Coupled CH₃ and CD₃ tops in (E)-dimethyldiazene

In (E)-dimethyldiazene (SMILES C/N=N/C), top 1 is a CH₃ on N and top 2 a CD₃ on N. Let φᵢ be top i's angle from the potential's minimum, right-handed about the bond that points out to it. With pᵢ = −i∂/∂φᵢ, yᵢ = 1 − cos 3φᵢ and sᵢ = sin 3φᵢ, the model on the torus is, in cm⁻¹,

H = 7.53p₁² + 4.95p₂² − 4.71p₁p₂ + 271y₁ + 271y₂ + 7y₁y₂ − 9s₁s₂.

The potential was fitted to MP2/def2-TZVP energies of relaxed structures (rms error 10 cm⁻¹), and the kinetic terms come from the moments of inertia; the rounded numbers define H. Each pᵢ is conserved modulo 3. Let E(σ₁,σ₂) be the lowest level with pᵢ ≡ σᵢ, and bound E(0,0), E(1,0), E(0,1), E(1,1) and E(1,−1) well enough to order them. All claims are about this model, not about experiment.

Bounds, including derived ones and the separated tops' levels, are rounded outwards (lower ones down, upper ones up), unless marked ≈. The percentage comes from the printed numbers.

First separate the tops, using −4.71p₁p₂ ≥ −2.355(p₁² + p₂²), 7y₁y₂ ≥ 0 and −9s₁s₂ ≥ −4.5(s₁² + s₂²). Then H ≥ h₁ + h₂, with h₁ = 5.175p₁² + 271y₁ − 4.5s₁² and h₂ = 2.595p₂² + 271y₂ − 4.5s₂². Plane waves with a bounded tail give their two lowest levels from below: h₁ has 75.351 and 219.975 for σ = 0, and 75.353 and 219.907 for σ = ±1; h₂ has 53.952 and 158.945 for σ = 0, and 53.952 and 158.944 for σ = ±1. The sum of the two tops' lowest levels bounds a sector's lowest level. The smaller sum with one top excited, β, bounds its next level.

sector | separable bound | β
(0,0) | 129.303 | 234.296
(1,0) | 129.305 | 234.298
(0,1) | 129.303 | 234.295
(1,1) | 129.305 | 234.297
(1,−1) | 129.305 | 234.297

Against the upper bound E(0,0) ≤ 163.694980 found below, this is 34.4 too low (21% of E(0,0), in 300 ms), whereas the product state closest to the last Ritz vector below gives E(0,0) ≤ 166.5, 2.8 higher. Switching on one coupling at a time (uncertified), −4.71p₁p₂ moves the level by −3.1 and leaves a slack of 32; 7y₁y₂ moves the level by 0.18 and leaves a slack of 0.18; −9s₁s₂ moves the level by −0.015 and leaves a slack of 2.2.

In waves with pᵢ = σᵢ + 3kᵢ, the diagonal is the kinetic energy plus 549, and the elements for a step in (p₁, p₂) are −139 for ±(3, 0), −139 for ±(0, 3), 4 for ±(3, 3) and −0.5 for ±(3, −3). Keep |kᵢ| ≤ M. The Ritz vector's mean and variance, evaluated exactly, go into Temple's inequality with β. In the table it first beats the separable bound at M = 2, where it is 167.50 − 2105.1/(234.296 − 167.50) ≈ 136.0 for E(0,0). Differences between sectors are taken before the levels' bounds are rounded.

M | E(0,0) | E(1,0) − E(0,0) | E(0,1) − E(0,0) | E(1,1) − E(1,−1) | time
1 | [−472, 211] | [−827, 687] | [−788, 686] | [−895, 1106] | –
2 | [135, 168] | [−36, 33] | [−35, 33] | [−39, 41] | 20 ms
3 | [162.1, 163.9] | [−2.1, 1.8] | [−2.4, 1.9] | [−2.8, 2.8] | 30 ms
4 | [163.654, 163.698] | [−0.043, 0.053] | [−0.08, 0.05] | [−0.09, 0.09] | 40 ms
5 | [163.69447, 163.69501] | [0.0081, 0.0093] | [−0.0008, 0.0010] | [−0.0013, 0.0013] | 60 ms
6 | [163.694976, 163.694980] | [0.0087408, 0.0087482] | [0.000423, 0.000437] | [−1.3×10⁻⁵, 0.8×10⁻⁵] | 100 ms
7 | [163.694979, 163.694980] | [0.0087446, 0.0087448] | [0.00043314, 0.00043321] | [−2.667×10⁻⁶, −2.573×10⁻⁶] | 100 ms
8 | [163.694979, 163.694980] | [0.0087446, 0.0087447] | [0.00043319, 0.00043320] | [−2.6199×10⁻⁶, −2.6195×10⁻⁶] | 300 ms

The sign of E(1,0) − E(0,0) is fixed at M = 5, the sign of E(0,1) − E(0,0) is fixed at M = 6 and the sign of E(1,1) − E(1,−1) is fixed at M = 7. The last row's bounds also put E(1,0) − E(0,1) in [0.0083115, 0.0083116] and E(1,1) − E(1,0) in [0.00042816, 0.00042817], so the order in (E)-dimethyldiazene is E(0,0) < E(0,1) < E(1,0) < E(1,1) < E(1,−1). The splitting E(1,0) − E(0,0) is 262.15 to 262.16 MHz. For independent tops the splittings would add; here the mean of E(1,±1) departs from that by an amount in [−3.72×10⁻⁶, −3.71×10⁻⁶]. Alone, and uncertified, −4.71p₁p₂ would make E(1,1) − E(1,−1) equal to −3.2×10⁻⁶, and −9s₁s₂ to 8.8×10⁻¹².

Gaps and ratios use the printed bounds unless stated. Intermediate decimals and uncertified values are each rounded from full precision. The conclusions use the row M = 8.